Three-index conditions on a few orbitals: CBr, (11e, 8o)

The bond length is set to 1.82 Å. H is the Coulomb Hamiltonian of 11 electrons in the 8 natural orbitals of a ²B₂ CASSCF/cc-pVDZ solution, with 15 inner orbitals (8 a₁, 1 a₂, 3 b₁, 3 b₂) kept full. This finite model is defined by its integrals in double precision, and its lower bounds say nothing about the continuum.

Orbitals (C2v labels; main atomic weights):
1 (a₁): Br 4sσ
2 (b₂): Br 4pπ
3 (b₁): π; Br 4p 88%, C 2p 12%
4 (a₁): σ; Br 4p 47%, C 2s 44%
5 (a₁): σ on C; C 2s 46%, C 2p 37%
6 (b₂): C 2pπ
7 (b₁): π*; C 2p 87%, Br 4p 12%
8 (a₁): σ*; C 2p 49%, Br 4p 34%

The determinant Φ with occupations |22222100⟩ and unpaired spins up lies at −2610.1027 hartree. E is H's lowest doublet eigenvalue, in millihartree (mEh) from there, and −E will be called the correlation energy. On which orbitals must T1 and T2′ be imposed to mend the DQG lower bound?

Energy bounds are rounded outwards (lower ones down, upper ones up). The gaps and percentages that follow come from the printed numbers.

⟨H⟩ is linear in the one- and two-electron density matrices (the moments), so its minimum under conditions that every state obeys is a lower bound, here certified in interval arithmetic. The minimizing moments are called the optimum. With annihilators a, occupations n = a†a and their total N, ⟨B†B⟩ ≥ 0 for any linear combination B of monomials aa (D), a†a† (Q) or a†a (G). For aaa (T1) or a†aa (T2), the three-electron terms cancel in ⟨B†B + BB†⟩ ≥ 0. T2′ is ⟨B†B + CC†⟩ ≥ 0, where C is of type a†aa and B adds single annihilators to it. With S_z = S = 1/2, the sum rules are ⟨X(N↑ − 6)⟩ = ⟨X(N↓ − 5)⟩ = ⟨XS₊⟩ = 0 for X = 1 or a†a.

Full CI (252 ²B₂ functions) gives a state Ψ with the leading weights |22222100⟩ 0.939, |22220120⟩ 0.014, |22121111⟩ 0.0085, |22211120⟩ 0.0055, |22220102⟩ 0.0046, |22112111⟩ 0.0044 and occupations 1.999, 1.991, 1.974, 1.972, 1.942, 1.008, 0.069, 0.044. Ψ proves E ≤ −59.903 and is numerically exact, so a lower bound's gap to that is its own slack. DQG gives E ≥ −64.86 in 0.6 s, a gap of 4.957 mEh, or 8.3% of the correlation energy.

Restricted to k orbitals, T1 and T2′ are matrices with one row for each operator, or C(2k,3) + 2k C(2k,2) + 2k rows. The DQG optimum, with (uncertified) occupations 1.999, 1.989, 1.967, 1.969, 1.933, 1.010, 0.083, 0.050, violates them by over 10⁻⁵ on 4 of the 28 pairs, 29 of the 56 triples and 62 of the 70 quadruples of orbitals. An eigenvalue is the least value of a condition's mean square over B with coefficients of norm 1. Each line below adds the conditions on one of the most violated sets to DQG, or on all sets of a size at once, as separate matrices.
orbitals | rows | lowest eigenvalue | E ≥ | DQG gap closed
{4,5} | 32 | −0.00091 | −64.83 | 0.6%
{2,6} | 32 | −0.00021 | −64.86 | 0%
{4,5,8} | 116 | −0.0042 | −64.21 | 13%
{3,6,7} | 116 | −0.0020 | −64.80 | 1.2%
{4,5,7} | 116 | −0.0018 | −64.75 | 2.2%
{4,5,7,8} | 288 | −0.0054 | −63.69 | 24%
{3,4,5,7} | 288 | −0.0050 | −64.36 | 10%
{3,4,5,8} | 288 | −0.0047 | −63.93 | 19%
{4,5,6,8} | 288 | −0.0046 | −63.61 | 25%
all pairs | 896 | – | −64.83 | 0.6%
all triples | 6496 | – | −64.10 | 15%

Now grow the best of those quadruples, 4 [σ], 5 [σ on C], 6 [C 2pπ] and 8 [σ*], by adding each time the orbital that exposes the lowest eigenvalue. The DQG optimum violates T1 on the set. Take B₁ = a₅↓a₅↑a₄↓, B₂ = a₈↓a₈↑a₅↓ and B₃ = a₈↓a₈↑a₄↓ (braces are anticommutators).
rounded mean of | Ψ | DQG
{B₁†, B₁} = n₄↓n₅↑n₅↓ + (1−n₄↓)(1−n₅↑)(1−n₅↓) = 1 − n₄↓ − n₅↑ − n₅↓ + n₄↓n₅↑ + n₄↓n₅↓ + n₅↑n₅↓ | 0.9512 | 0.9469
{B₂†, B₂} = n₅↓n₈↑n₈↓ + (1−n₅↓)(1−n₈↑)(1−n₈↓) | 0.0221 | 0.0264
{B₃†, B₃} = n₄↓n₈↑n₈↓ + (1−n₄↓)(1−n₈↑)(1−n₈↓) | 0.0112 | 0.0059
{B₁†, B₂} = [n₅↓ + (1−n₅↓)]a†₄↓a†₅↑a₈↓a₈↑ = a†₄↓a†₅↑a₈↓a₈↑ | −0.0295 | −0.0208
{B₁†, B₃} = [n₄↓ + (1−n₄↓)]a†₅↑a†₅↓a₈↓a₈↑ = a†₅↑a†₅↓a₈↓a₈↑ | −0.0670 | −0.0664
{B₂†, B₃} = [n₈↑n₈↓ − (1−n₈↑)(1−n₈↓)]a†₅↓a₄↓ = −(1 − n₈↑ − n₈↓)a†₅↓a₄↓ | 0.0125 | 0.0103
For B = B₁ − 4B₂ + 12B₃, the last column gives ⟨B†B + BB†⟩ = 0.9469 + 16×0.0264 + 144×0.0059 + 8×0.0208 − 24×0.0664 − 96×0.0103 = −0.1971, against 0.3456 in Ψ.
The DQG optimum violates T2′ on the set. Take B₁ = a†₅↑a₈↓a₄↓ and B₂ = a†₄↑a₈↓a₄↓.
rounded mean of | Ψ | DQG
{B₁†, B₁} = n₄↓(1−n₅↑)n₈↓ + (1−n₄↓)n₅↑(1−n₈↓) = n₅↑ − n₄↓n₅↑ + n₄↓n₈↓ − n₅↑n₈↓ | 0.0079 | 0.0043
{B₂†, B₂} = (1−n₄↑)n₄↓n₈↓ + n₄↑(1−n₄↓)(1−n₈↓) | 0.0056 | 0.0016
{B₁†, B₂} = −[n₄↓n₈↓ − (1−n₄↓)(1−n₈↓)]a†₄↑a₅↑ = (1 − n₄↓ − n₈↓)a†₄↑a₅↑ | −0.0043 | −0.0045
In the last column the cross term's size exceeds the Cauchy–Schwarz limit √(0.0043×0.0016) = 0.0026. For B = B₁ + B₂, ⟨B†B + BB†⟩ = 0.0043 + 0.0016 − 2×0.0045 = −0.0031, against 0.0049 in Ψ. With 288 rows on {4,5,6,8} (0.9 s), E ≥ −63.61: 25% of the DQG gap is closed.

Adding orbital 1, 2, 3 or 7 would expose an eigenvalue of −0.00072, −0.0027, −0.0028 or −0.0038, so 7 [π*] is next. The previous optimum violates T1 on the enlarged set. Take B₁ = a₇↓a₇↑a₄↓, B₂ = a₈↓a₈↑a₅↓ and B₃ = a₈↓a₈↑a₄↓, with {B₁†, B₂} = 0.
rounded mean of | Ψ | optimum
{B₁†, B₁} = n₄↓n₇↑n₇↓ + (1−n₄↓)(1−n₇↑)(1−n₇↓) = 1 − n₄↓ − n₇↑ − n₇↓ + n₄↓n₇↑ + n₄↓n₇↓ + n₇↑n₇↓ | 0.02734 | 0.02716
{B₂†, B₂} = n₅↓n₈↑n₈↓ + (1−n₅↓)(1−n₈↑)(1−n₈↓) | 0.02214 | 0.02184
{B₃†, B₃} = n₄↓n₈↑n₈↓ + (1−n₄↓)(1−n₈↑)(1−n₈↓) | 0.01120 | 0.00954
{B₁†, B₃} = [n₄↓ + (1−n₄↓)]a†₇↑a†₇↓a₈↓a₈↑ = a†₇↑a†₇↓a₈↓a₈↑ | 0.00834 | 0.01073
{B₂†, B₃} = [n₈↑n₈↓ − (1−n₈↑)(1−n₈↓)]a†₅↓a₄↓ = −(1 − n₈↑ − n₈↓)a†₅↓a₄↓ | 0.01250 | 0.01116
For B = 2B₁ + 3B₂ − 6B₃, the last column gives ⟨B†B + BB†⟩ = 4×0.02716 + 9×0.02184 + 36×0.00954 − 24×0.01073 − 36×0.01116 = −0.01064, against 0.06166 in Ψ.
The previous optimum violates T2′ on the enlarged set. Take B₁ = a†₈↑a₇↓a₄↓, B₂ = a†₇↑a₈↓a₅↓ and B₃ = a†₇↑a₈↓a₄↓, with {B₁†, B₂} = 0.
rounded mean of | Ψ | optimum
{B₁†, B₁} = n₄↓n₇↓(1−n₈↑) + (1−n₄↓)(1−n₇↓)n₈↑ = n₈↑ + n₄↓n₇↓ − n₄↓n₈↑ − n₇↓n₈↑ | 0.0287 | 0.0249
{B₂†, B₂} = n₅↓(1−n₇↑)n₈↓ + (1−n₅↓)n₇↑(1−n₈↓) | 0.0240 | 0.0229
{B₃†, B₃} = n₄↓(1−n₇↑)n₈↓ + (1−n₄↓)n₇↑(1−n₈↓) | 0.0139 | 0.0106
{B₁†, B₃} = −[n₄↓ + (1−n₄↓)]a†₇↑a†₇↓a₈↓a₈↑ = −a†₇↑a†₇↓a₈↓a₈↑ | −0.0083 | −0.0107
{B₂†, B₃} = [(1−n₇↑)n₈↓ − n₇↑(1−n₈↓)]a†₅↓a₄↓ = −(n₇↑ − n₈↓)a†₅↓a₄↓ | 0.0145 | 0.0143
For B = B₁ − B₂ + 2B₃, the last column gives ⟨B†B + BB†⟩ = 0.0249 + 0.0229 + 4×0.0106 − 4×0.0107 − 4×0.0143 = −0.0098, against 0.0171 in Ψ. With 580 rows on {4,5,6,7,8} (0.9 s), E ≥ −62.67: 44% of the DQG gap is closed.

Adding orbital 1, 2 or 3 would expose an eigenvalue of −0.0011, −0.0018 or −0.0049, so 3 [π] is next. The previous optimum violates T1 on the enlarged set. Take B₁ = a₈↓a₄↓a₃↓, B₂ = a₇↓a₅↓a₄↓ and B₃ = a₈↓a₇↓a₅↓.
rounded mean of | Ψ | optimum
{B₁†, B₁} = n₃↓n₄↓n₈↓ + (1−n₃↓)(1−n₄↓)(1−n₈↓) = 1 − n₃↓ − n₄↓ − n₈↓ + n₃↓n₄↓ + n₃↓n₈↓ + n₄↓n₈↓ | 0.00991 | 0.01121
{B₂†, B₂} = n₄↓n₅↓n₇↓ + (1−n₄↓)(1−n₅↓)(1−n₇↓) | 0.00814 | 0.00840
{B₃†, B₃} = n₅↓n₇↓n₈↓ + (1−n₅↓)(1−n₇↓)(1−n₈↓) | 0.00122 | 0.00171
{B₁†, B₂} = −[n₄↓ + (1−n₄↓)]a†₃↓a†₈↓a₇↓a₅↓ = −a†₃↓a†₈↓a₇↓a₅↓ | 0.00821 | 0.00980
{B₁†, B₃} = [n₈↓ + (1−n₈↓)]a†₃↓a†₄↓a₇↓a₅↓ = a†₃↓a†₄↓a₇↓a₅↓ | 0.00172 | 0.00208
{B₂†, B₃} = [n₅↓n₇↓ − (1−n₅↓)(1−n₇↓)]a†₄↓a₈↓ = −(1 − n₅↓ − n₇↓)a†₄↓a₈↓ | 0.00110 | 0.00070
For B = B₁ − B₂ − B₃, the last column gives ⟨B†B + BB†⟩ = 0.01121 + 0.00840 + 0.00171 − 2×0.00980 − 2×0.00208 + 2×0.00070 = −0.00104, against 0.00161 in Ψ.
The previous optimum violates T2′ on the enlarged set. Take B₁ = a†₆↑a₇↓a₆↓ and B₂ = a†₇↑a₇↓a₃↓.
rounded mean of | Ψ | optimum
{B₁†, B₁} = (1−n₆↑)n₆↓n₇↓ + n₆↑(1−n₆↓)(1−n₇↓) = n₆↑ − n₆↑n₆↓ − n₆↑n₇↓ + n₆↓n₇↓ | 0.9580 | 0.9561
{B₂†, B₂} = n₃↓(1−n₇↑)n₇↓ + (1−n₃↓)n₇↑(1−n₇↓) | 0.0015 | 0.0011
{B₁†, B₂} = −[n₇↓ + (1−n₇↓)]a†₆↓a†₇↑a₆↑a₃↓ = −a†₆↓a†₇↑a₆↑a₃↓ | 0.0322 | 0.0449
In the last column the cross term's size exceeds the Cauchy–Schwarz limit √(0.9561×0.0011) = 0.0324. For B = B₁ − 15B₂, ⟨B†B + BB†⟩ = 0.9561 + 225×0.0011 − 30×0.0449 = −0.1434, against 0.3295 in Ψ. With 1,024 rows on {3,4,5,6,7,8} (1.7 s), E ≥ −61.794: 62% of the DQG gap is closed.

Adding orbital 1 or 2 would expose an eigenvalue of −0.0011 or −0.0018, so 2 [Br 4pπ] is next. With 1,652 rows on {2,3,4,5,6,7,8} (3.2 s), E ≥ −60.985: 78% of the DQG gap is closed.

Orbital 1 [Br 4sσ] comes last. With 2,496 rows on {1,2,3,4,5,6,7,8} (8.8 s), E ≥ −60.134: 95% of the DQG gap is closed, and 0.231 mEh (0.39% of the correlation energy) is left.

So 6 of the 8 orbitals, with 41% of the rows, bring 65% of what all 8 gain.